Magnetization curves of an Ising model on the centred rectangular lattice, with J₁, J₂, J₃, J₄ and J₆

The infinite centred rectangular lattice consists of the integer points (x, y) with x + y even, with metric R² = x² + 2y². Each site has a spin σ = ±1, and H = Σ J σᵢσⱼ, counting each pair once, with couplings labelled by symmetry class.

class | R² | example | pairs per site
1 | 3 | (0,0) to (1,1) | 2
2 | 4 | (0,0) to (2,0) | 1
3 | 8 | (0,0) to (0,2) | 1
4 | 11 | (0,0) to (3,1) | 2
6 | 16 | (0,0) to (4,0) | 1

Bound the least energy per site E₀ at each magnetization M from 0 to 1, for (J₁, J₂, J₃, J₄, J₆) = (6, 5, −3, 5, 3), (12, 5, 5, 2, 4), (4, 2, 2, 1, 1) and (3, 2, 1, 1, 1).

With spatial averages M = ⟨σ⟩ and C = ⟨σᵢσⱼ⟩, the energy per site is E = 2J₁C₁ + J₂C₂ + J₃C₃ + 2J₄C₄ + J₆C₆. An inequality that holds in every state of a small cluster can be averaged over all the cluster's symmetry images. That makes it a linear constraint on these moments in any configuration, periodic or not. Below, a, b, c, … are the values on a cluster's sites, in order, and brackets give the classes of their pairs. Coexisting domains of two structures attain the chord between their points (M, E). Kanamori's method proves a chord to be E₀ by writing E minus the chord as a sum of nonnegative terms.

For (6, 5, −3, 5, 3), E = 12C₁ + 5C₂ − 3C₃ + 10C₄ + 3C₆. A search of periodic cells suggests these structures, with moments (M, C₁, C₂, C₃, C₄, C₆):
I: σ = −1 only where x ≡ 0 mod 2 (2-site cell); (0, −1, 1, 1, −1, 1); E = −17
II: σ = −1 only where x ≡ 0, 2 mod 6 (6-site cell); (1/3, −1/3, 1/3, 1, −1/3, 1/3); E = −23/3
III: σ = −1 only where x ≡ 0, 2 mod 7 (7-site cell); (3/7, −1/7, 3/7, 1, −1/7, −1/7); E = −31/7
IV: σ = −1 only where x ≡ 0 mod 5 (5-site cell); (3/5, 1/5, 1/5, 1, 1/5, 1/5); E = 3
V: σ = +1 everywhere; (1, 1, 1, 1, 1, 1); E = 27

On the pair a (0,0), b (3,1) [in class 4], L₁ = ⟨(1−a)(1−b)⟩ = 1 − 2M + C₄ ≥ 0.
On (0,0), (1,1) [in class 1], L₂ = ⟨(1−a)(1−b)⟩ = 1 − 2M + C₁ ≥ 0.
On the 4-site cluster a (0,0), b (2,0), c (−1,1), d (3,1) [ac, bd in class 1; ab in 2; ad, bc in 4; cd in 6], ⟨(a+b+c+d−1)²⟩ = 5 − 8M + 4C₁ + 2C₂ + 4C₄ + 2C₆ ≥ 1, as the sum is odd, so L₃ = 2 − 4M + 2C₁ + C₂ + 2C₄ + C₆ ≥ 0.
On the parallelogram a (0,0), b (2,0), c (−1,1), d (1,1) [ac, ad, bd in 1; ab, cd in 2; bc in 4], ⟨(a+b+c+d−1)²⟩ = 5 − 8M + 6C₁ + 4C₂ + 2C₄ ≥ 1, so L₄ = 2 − 4M + 3C₁ + 2C₂ + C₄ ≥ 0.
Chord I–II is exact, as E − (28M − 17) = 3L₁ + 3L₂ + 3L₃ + L₄ + 3(1 − C₃) ≥ 0.
On a (−2,0), b (0,0), c (2,0), d (−1,1), e (1,1) [ad, bd, be, ce in 1; ab, bc, de in 2; ae, cd in 4; ac in 6], ⟨(a+b+c+d+e−2)²⟩ = 9 − 20M + 8C₁ + 6C₂ + 4C₄ + 2C₆ ≥ 1, so L₅ = 4 − 10M + 4C₁ + 3C₂ + 2C₄ + C₆ ≥ 0.
Chord II–III is exact, as E − (34M − 19) = 4L₁ + 4L₂ + 2L₃ + L₅ + 3(1 − C₃) ≥ 0.
On (0,0), (4,0) [in class 6], L₆ = ⟨(1−a)(1−b)⟩ = 1 − 2M + C₆ ≥ 0.
Chord III–IV is exact, as E − ((130/3)M − 23) = (20/3)L₁ + (16/3)L₂ + (5/3)L₅ + (4/3)L₆ + 3(1 − C₃) ≥ 0.
On (0,0), (2,0) [in class 2], L₇ = ⟨(1−a)(1−b)⟩ = 1 − 2M + C₂ ≥ 0.
Chord IV–V is exact, as E − (60M − 33) = 10L₁ + 12L₂ + 3L₆ + 5L₇ + 3(1 − C₃) ≥ 0.

So in a field, with energy E − hM, M = 0 for 0 < h < 28, M = 1/3 for 28 < h < 34, M = 3/7 for 34 < h < 130/3, M = 3/5 for 130/3 < h < 60 and M = 1 for h > 60. A linear program at fixed M also bounds E₀, starting from the range that the one-site moment leaves each term alone (Fréchet's inequalities). The table gives its bound at the M of I, II, III and IV as larger clusters are admitted, and the worst gap there, relative to the 17 by which I beats a random arrangement with the same M, which has E = 0.

M | 0 | 1/3 | 3/7 | 3/5 | gap
each term alone (Fréchet) | −33 | −13 | −51/7 | 3 | 94%
plus L on ≤ 4 sites | −17 | −23/3 | −5 | 3 | 3.4%
plus L on ≤ 5 sites | −17 | −23/3 | −31/7 | 3 | 0

For (12, 5, 5, 2, 4), E = 24C₁ + 5C₂ + 5C₃ + 4C₄ + 4C₆. The candidates are:
I: M = 0, E = −14
VI: σ = −1 only where x ≡ 0, 2 mod 5 (5-site cell); (1/5, −3/5, 1/5, 1, 1/5, −3/5); E = −10
VII: σ = −1 only where 5x − y ≡ 0, 2 mod 12 (6-site cell); (1/3, −1/3, 1/3, 1/3, 0, −1/3); E = −6
VIII: σ = −1 only where x + 2y ≡ 0, 2 mod 7 (7-site cell); (3/7, −1/7, 3/7, −1/7, 1/7, −1/7); E = −2
IX: σ = −1 only where 3x − y ≡ 0 mod 8 (4-site cell); (1/2, 0, 0, 0, 1/2, 0); E = 2
X: σ = −1 only where 5x − y ≡ 0 mod 12 (6-site cell); (2/3, 1/3, 1/3, 1/3, 1/3, 1/3); E = 14
V: M = 1, E = 42

On (0,0), (4,0), (1,1) [ac in 1; bc in 4; ab in 6], (a+b+c)² ≥ 1 gives L₈ = 1 + C₁ + C₄ + C₆ ≥ 0.
On the rhombus a (1,−1), b (0,0), c (2,0), d (1,1) [ab, ac, bd, cd in 1; bc in 2; ad in 3], ⟨(a+b+c+d−1)²⟩ = 5 − 8M + 8C₁ + 2C₂ + 2C₃ ≥ 1, so L₉ = 2 − 4M + 4C₁ + C₂ + C₃ ≥ 0.
Chord I–VI is exact, as E − (20M − 14) = 4L₈ + 5L₉ ≥ 0.
On (−2,0), (0,0), (2,0) [ab, bc in 2; ac in 6], (a−b+c)² ≥ 1 gives L₁₀ = 1 − 2C₂ + C₆ ≥ 0.
Chord VI–VII is exact, as E − (30M − 16) = 2L₃ + L₆ + 5L₉ + L₁₀ ≥ 0.
On a (1,−1), b (−2,0), c (0,0), d (2,0), e (1,1) [ac, ad, ce, de in 1; bc, cd in 2; ae in 3; ab, be in 4; bd in 6], ⟨(a+b+c+d+e−2)²⟩ = 9 − 20M + 8C₁ + 4C₂ + 2C₃ + 4C₄ + 2C₆ ≥ 1, so L₁₁ = 4 − 10M + 4C₁ + 2C₂ + C₃ + 2C₄ + C₆ ≥ 0.
Chord VII–VIII is exact, as E − (42M − 20) = 4L₂ + L₆ + 3L₉ + L₁₀ + 2L₁₁ ≥ 0.
On (0,0), (0,2) [in class 3], L₁₂ = ⟨(1−a)(1−b)⟩ = 1 − 2M + C₃ ≥ 0.
Chord VIII–IX is exact, as E − (56M − 26) = 12L₂ + 2L₆ + L₉ + 2L₁₁ + 2L₁₂ ≥ 0.
On a (−2,0), b (0,0), c (2,0), d (−1,1), e (1,1), f (3,1), g (0,2), k (2,2), add these lines, whose means follow the arrows:
  −4(b + c + d + e + f + g + k) → −28M
  bd + be + ce + cf + dg + eg + ek + fk → 8C₁
  bc + de + ef + gk → 4C₂
  bg + ck → 2C₃
  bf + cd + dk + fg → 4C₄
  ac + df → 2C₆
  bk − ag → 0, in a further class 5, with R² = 12
Over 2⁸ states the least sum is −12, so L₁₃ = 6 − 14M + 4C₁ + 2C₂ + C₃ + 2C₄ + C₆ ≥ 0.
Chord IX–X is exact, as E − (72M − 34) = 16L₂ + 2L₆ + L₇ + 3L₁₂ + 2L₁₃ ≥ 0.
Chord X–V is exact, as E − (84M − 42) = 4L₁ + 24L₂ + 4L₆ + 5L₇ + 5L₁₂ ≥ 0.
So M = 0 for 0 < h < 20, M = 1/5 for 20 < h < 30, M = 1/3 for 30 < h < 42, M = 3/7 for 42 < h < 56, M = 1/2 for 56 < h < 72, M = 2/3 for 72 < h < 84 and M = 1 for h > 84. At M = 0 the linear program's bound, with Fréchet's inequalities always kept, drops from −14 to −16 without L₈ and −29 without L₉. No other single L matters there.

For (4, 2, 2, 1, 1), E = 8C₁ + 2C₂ + 2C₃ + 2C₄ + C₆. The candidates are:
I: M = 0, E = −5
XI: σ = −1 only where 2x + y ≡ 0, 2 mod 6 (6-site cell); (1/3, −1/3, 1/3, 1/3, −1/3, 1/3); E = −5/3
VIII: M = 3/7, E = −3/7
XII: σ = −1 only at (0,0), with periods (2,2), (2,−2) (4-site cell); (1/2, 0, 0, 0, 0, 1); E = 1
X: M = 2/3, E = 5
V: M = 1, E = 15

On a (1,−1), b (0,0), c (4,0), d (1,1) [ab, bd in 1; ad in 3; ac, cd in 4; bc in 6], ⟨(a+b+c+d−1)²⟩ = 5 − 8M + 4C₁ + 2C₃ + 4C₄ + 2C₆ ≥ 1, so L₁₄ = 2 − 4M + 2C₁ + C₃ + 2C₄ + C₆ ≥ 0.
Chord I–XI is exact, as E − (10M − 5) = (1/2)L₃ + (3/2)L₉ + (1/2)L₁₄ ≥ 0.
Chord XI–VIII is exact, as E − (13M − 6) = L₂ + L₉ + (1/2)L₁₁ + (1/2)L₁₄ ≥ 0.
Chord VIII–XII is exact, as E − (20M − 9) = 4L₂ + L₁₁ + L₁₂ ≥ 0.
Chord XII–X is exact, as E − (24M − 11) = 4L₂ + L₁₂ + L₁₃ ≥ 0.
Chord X–V is exact, as E − (30M − 15) = 2L₁ + 8L₂ + L₆ + 2L₇ + 2L₁₂ ≥ 0.
So M = 0 for 0 < h < 10, M = 1/3 for 10 < h < 13, M = 3/7 for 13 < h < 20, M = 1/2 for 20 < h < 24, M = 2/3 for 24 < h < 30 and M = 1 for h > 30. At M = 0 the linear program's bound drops from −5 to −9 without L₉ and −17/3 without L₁₄. No other single L matters there.

For (3, 2, 1, 1, 1), E = 6C₁ + 2C₂ + C₃ + 2C₄ + C₆. The candidates are:
I: M = 0, E = −4
XI: M = 1/3, E = −4/3
XII: M = 1/2, E = 1
X: M = 2/3, E = 4
V: M = 1, E = 12

Chord I–XI is exact, as E − (8M − 4) = L₃ + L₉ ≥ 0.
Chord XI–XII is exact, as E − (14M − 6) = 2L₂ + L₁₁ ≥ 0.
Chord XII–X is exact, as E − (18M − 8) = 2L₂ + L₁₃ ≥ 0.
Chord X–V is exact, as E − (24M − 12) = 2L₁ + 6L₂ + L₆ + 2L₇ + L₁₂ ≥ 0.
So M = 0 for 0 < h < 8, M = 1/3 for 8 < h < 14, M = 1/2 for 14 < h < 18, M = 2/3 for 18 < h < 24 and M = 1 for h > 24. At M = 0 the linear program's bound drops from −4 to −6 without L₉. No other single L matters there.

The searches whose results were kept took 0.1 s, with candidate clusters and inequalities already listed.